Delsarte–Yudin and Cohn–Woo three-point bounds for 13 particles on the sphere S⁹ with the Yukawa repulsion exp(−3r)/r

N = 13 classical particles lie on the unit sphere in ℝ¹⁰, and r is the chord between two. The energy E sums exp(−3r)/r over all 78 pairs, and E₀ is its minimum.

Bounds are rounded outwards (lower ones down, upper ones up). The percentages that pairs and triples leave or close come from the printed bounds, and shares of the slack are rounded so that they add up.

Write exp(−3r)/r as f(t), with t = x·y = 1 − r²/2. The zonal polynomials of S⁹ are P₁ = t, P₂ = (10t² − 1)/9, P₃ = (4t³ − t)/3, P₄ = (56t⁴ − 24t² + 1)/33, … By the addition theorem, each structure factor S_k = 1 + (2/13) Σ_pairs P_k(t) is a sum of squares. For h = Σ c_k P_k,
E = 84.5 c₀ − 6.5 h(1) + Σ_pairs (f − h) + 6.5 Σ_(k≥1) c_k S_k,
so E₀ ≥ 84.5 c₀ − 6.5 h(1) if h ≤ f and c₁, c₂, … ≥ 0.

Where should h touch f? The uniform moments are ⟨t^j⟩ = 0, 1/10, 0, … If S₁ to S_m vanished, a particle's 12 partners would have Σ t^j = 13⟨t^j⟩ − 1 = −1, 3/10, −1, … up to j = m. Rule m, the Gauss or Radau quadrature for these sums, puts w partners at each root t of a polynomial. As f's derivatives are nonnegative, its Hermite interpolant there is an h ≤ f. Each has c_k ≥ 0, and proves E₀ ≥ 6.5 Σ w f. The last column is the rule's own 1 + Σ w P_(m+1)(t), which no real configuration can make negative. All entries are calculated from the unrounded t and w.
m | polynomial | t (w) | f(t) | lower bound | S_(m+1)
1 | 12t + 1 | −1/12 (12) | 0.008209 | 0.6403 | −0.24
2 | (t + 1)(110t + 7) | −1 (0.25), −0.064 (11.75) | 0.001239, 0.008626 | 0.6607 | 0.99
At m = 3, 20t² + 90t + 7 has a root outside (−1, 1). Rule 2 has S₄ = 1.6, S₅ = 0.64, S₆ = 1.1, S₇ = 0.80, S₈ = 1.3, and nothing negative up to k = 14, so by duality those degrees add nothing.

For an explicit h of degree 2, round the nodes to −1, −0.1, −0.1 (doubled where h is tangent). Calculated unrounded and shown to 6 decimals, f's divided differences are
order 0: 0.001239, 0.007876, 0.007876
order 1: 0.007374, 0.01951
order 2: 0.013484
h = 0.001239 + 0.007374(t + 1) + 0.013484(t + 1)(t + 0.1)
= 0.009962 + 0.022207t + 0.013484t²
= 0.01131 + 0.022207 P₁ + 0.012136 P₂.
Here f − h = (t + 1)(t + 0.1)² f⁽³⁾(ξ)/6 ≥ 0, h(1) = 0.045653 and E₀ ≥ 0.658.

Could real particles follow rule 2? Call its shells A, B. The polynomials ℓ_a = Σ ℓ_ak P_k that are 1 on shell a and 0 on the others are −0.068 − 1.068 P₁, 1.068 + 1.068 P₁. Sums of their products would be uniform averages, so a pair in shell c, at t, would carry 13 Σ ℓ_ak ℓ_bk P_k(t)/n_k − ℓ_a(1)δ_bc − ℓ_b(1)δ_ac triangles with the other sides a and b, where n_k = 1, 10 counts harmonics. The table uses the unrounded t and ℓ.
ab on c | Gram determinant | count
AA on A | −4 | 0.849
AB on A | −1.131 | −1.597
BB on A | −0.016 | 13.344
AA on B | −1.131 | −0.034
AB on B | −0.016 | 0.287
BB on B | 0.987 | 10.461
The count is negative for AB on A and AA on B. The count is positive, although a negative determinant forbids the triangle, for AA on A, BB on A and AB on B.

For three distinct particles x, y, z let u = x·y, v = x·z, p = y·z − uv and q = (1 − u²)(1 − v²). The zonal polynomials of the azimuths about x become Q₀ = 1, Q₁ = p, Q₂ = (9p² − q)/8, Q₃ = (11p³ − 3pq)/8, Q₄ = (143p⁴ − 66p²q + 3q²)/80, Q₅ = (39p⁵ − 26p³q + 3pq²)/16, … Averaged over triples, M_k[i, j] = 11⟨u^i v^j Q_k⟩ + ⟨u^(i+j) (1 − u²)^k⟩ is positive semidefinite, by the same addition theorem, and the Gram determinant requires q ≥ p². A semidefinite program adds this up to total degree D, and interval arithmetic verifies its bound.
D | moments | nearest shells t (w) with w > 0.06, uncertified | lower bound | seconds
4 | 10 | −1 (0.2), −0.19 (1.1), −0.05 (10.6) | 0.6639 | 0.06
6 | 22 | −0.87 (0.3), −0.08 (8.4), 0 (3.3) | 0.66700 | 0.2
8 | 40 | −0.9 (0.2), −0.27 (1.4), −0.04 (10.3) | 0.67128 | 0.7
10 | 66 | −1 (0.2), −0.15 (5.1), 0 (6.6) | 0.67183 | 1.3
12 | 101 | −1 (0.2), −0.15 (5.1), 0 (6.6) | no gain | 1.1
14 | 146 | −1 (0.2), −0.15 (5.1), 0 (6.6) | no gain | 2.9

The best of 1000 numerical descents has, numerically, 2 kinds of site (9 + 4). Its pairs lie at t = −1 (×2), −1/8 (×36), 0 (×40), where f = 0.001239, 0.007406, 0.01016. Its verified energy gives 0.67183 ≤ E₀ ≤ 0.67553. Pairs alone leave 2.2% of the upper bound. Triples close 21.6% of that at D = 4, 42.5% at D = 6, 71.3% at D = 8, 75.1% at D = 10, 75.1% at D = 12 and 75.1% at D = 14, leaving 0.55%.

At D = 8 the gain over pairs (uncertified) falls to 21% without M₁ and 18% without M₂. It stays above 95% without any one of q ≥ p², M₀, M₃ and M₄. At D = 10, S₁ to S₄ are 0, 0.037, 1.0, 1.5 in the relaxed optimum (where 0 means under 10⁻⁴) and 0, 0.10, 0.91, 1.6 in the trial. On the trial, the certificate's slack comes from M₂ (over 99%) and smaller terms (under 1%). No pair's slack can exceed the gap, so interval bounds on it show that a ground state has every r ≥ 0.67.